The two lowest [3,1]P° levels of four electrons on a many-valley donor of charge 6, by Lehmann's method

In an isotropic effective-mass model, four electrons with spin and valley labels are bound to a fixed charge Z = 6. In the continuum and in effective hartree, H = Σᵢ(pᵢ²/2 − 6/rᵢ) + Σᵢ<ⱼ 1/rᵢⱼ. The sector [3,1]P° has an orbital function of Young symmetry [3,1] (three electrons can share an orbital, but not four), L = 1 and odd parity, with multiplets at E₁ ≤ E₂ ≤ …. Enclose E₁ and E₂.

Bounds and ranges are rounded outwards (lower ends down, upper ends up), with c and η rounded up. Gaps and the last table's ranges come from the printed numbers.

For a large nuclear charge Z, first-order perturbation theory gives:
order as Z → ∞ | configuration | energy | at Z = 6
1 | 1s³2p | −(13/8)Z² + 2.5863Z | −42.98
2 | 1s³3p | −(14/9)Z² + 2.1969Z | −42.82
3 | 1s³4p | −(49/32)Z² + 2.0577Z | −42.78

Lehmann's method needs a proved count of the [3,1]P° levels below some ρ. Bazley's inequality 1/r₁₂ ≥ P(P r₁₂ P)⁻¹P gives solvable Hamiltonians below H, where P projects on pairs from a set of hydrogenic and compact Slater-type orbitals. All omitted orbitals of each l are lowered to the first of them (marked ≥) and feel no repulsion, so the lowest state that uses one is infinitely degenerate, and caps every bound.
orbitals | states | cap (core + omitted orbitals) | E₁ ≥ | E₂ ≥ | E₃ ≥
no repulsion | – | – | −58.5 | −56 | −55.125
1s, 2p–4p | 48 | [3]S + ≥5p at −46.441 | −46.971 | −46.441 | −46.441
1s, 2p–6p + 14 compact | 29592 | [3]S + ≥7p at −44.075 | −44.903 | −44.228 | −44.075
1s, 2p–7p + 14 compact | 36918 | [3]S + ≥8p at −43.989 | −44.903 | −44.228 | −43.997

From above, 500 Gaussians exp(−Σ aᵢⱼ rᵢ·rⱼ) times one component of a vector u, with u linear in the rᵢ, projected on [3,1]P°, give E₁ ≤ −44.72106 and E₂ ≤ −44.0654. E₁ and E₂ are at least 0.49 apart; E₂ and E₃ are at least 0.068 apart. So exactly two levels lie below ρ = −43.997.

If (H − x)(H − ρ)/(H + c) is negative on a j-dimensional trial space, with H + c > 0, at least j levels lie between x and ρ. For normalized Ritz vectors ψᵢ with values Uᵢ, the inverse is needed only on Rᵢ = (H − Uᵢ)ψᵢ, and only from above (Goerisch). Split H into kinetic and potential energy, T + V. In this sector H ≥ −44.903, so a dilation gives 0.88T + V ≥ −44.903/0.88. Hence H + c ≥ 0.12(T + 4) for c = 51.51 ≥ 0.12 × 4 + 44.903/0.88. Heat kernels then give a matrix η ≥ ⟨Rᵢ,(T + 4)⁻¹Rⱼ⟩. As (ρ + c)/0.12 ≤ 62.7, level i loses about 62.7ηᵢᵢ/(ρ − Uᵢ) while that is well below the spacings. Otherwise a higher vector's loss can drag down the levels beneath it. The proved bounds solve the whole 2×2 problem, in ball arithmetic.
15 Gaussians (2.2 s): U = −44.628, −43.989. The last isn't below ρ, so this count gives no lower bound.
50 Gaussians (8.9 s):
  U₁ = −44.713, ‖R₁‖² = 100, η₁₁ = 0.00754, proved E₁ ≥ −47.35
  U₂ = −44.0586, ‖R₂‖² = 91.7, η₂₂ = 0.00573, proved E₂ ≥ −45.28
180 Gaussians (79 s):
  U₁ = −44.7207, ‖R₁‖² = 30.0, loss ≈ 62.7 × 3.01×10⁻⁴/0.724 = 0.026, proved E₁ ≥ −44.7480
  U₂ = −44.0652, ‖R₂‖² = 28.5, loss ≈ 62.7 × 2.61×10⁻⁴/0.0682 = 0.24, proved E₂ ≥ −44.296
500 Gaussians (610 s):
  U₁ = −44.72106, ‖R₁‖² = 7.90, loss ≈ 62.7 × 1.53×10⁻⁵/0.724 = 0.0013, proved E₁ ≥ −44.72239
  U₂ = −44.0654, ‖R₂‖² = 9.29, loss ≈ 62.7 × 1.58×10⁻⁵/0.0684 = 0.014, proved E₂ ≥ −44.0799

Lower bounds with 500 Gaussians, and gaps relative to binding energies of about 1.17 and 0.514:
method | E₁ | E₂
comparison Hamiltonian | −44.903 (16%) | −44.228 (32%)
Lehmann without the weight 1/(H + c) | −180 (12000%) | −55.7 (2300%)
one vector, ρ = the next comparison level | −44.72295 (0.16%) | −44.0799 (2.8%)
one vector, ρ = the bound just proved for the level above | −44.72254 (0.13%) | −44.0799 (2.8%)
both vectors together | −44.72239 (0.11%) | −44.0799 (2.8%)
For E₁, moving ρ from −44.228 to −43.997 by including the higher vector narrows the gap by a factor of 1.4.

The [3,1]P° continuum starts at the lowest [3]S level of three electrons, which a separate calculation puts in [−43.5517, −43.5516]. The best enclosures follow, with each binding energy also written as 4.5/ν². The last two columns are the trial states', and uncertified.
i | Eᵢ | Eᵢ − E₁ | binding | ν | ⟨Σrᵢ⟩ | repulsion
1 | [−44.72239, −44.72106] | 0 | [1.1693, 1.1708] | [1.9604, 1.9618] | 2.44 | 11.98
2 | [−44.0799, −44.0654] | [0.641, 0.657] | [0.513, 0.529] | [2.916, 2.962] | 4.90 | 10.67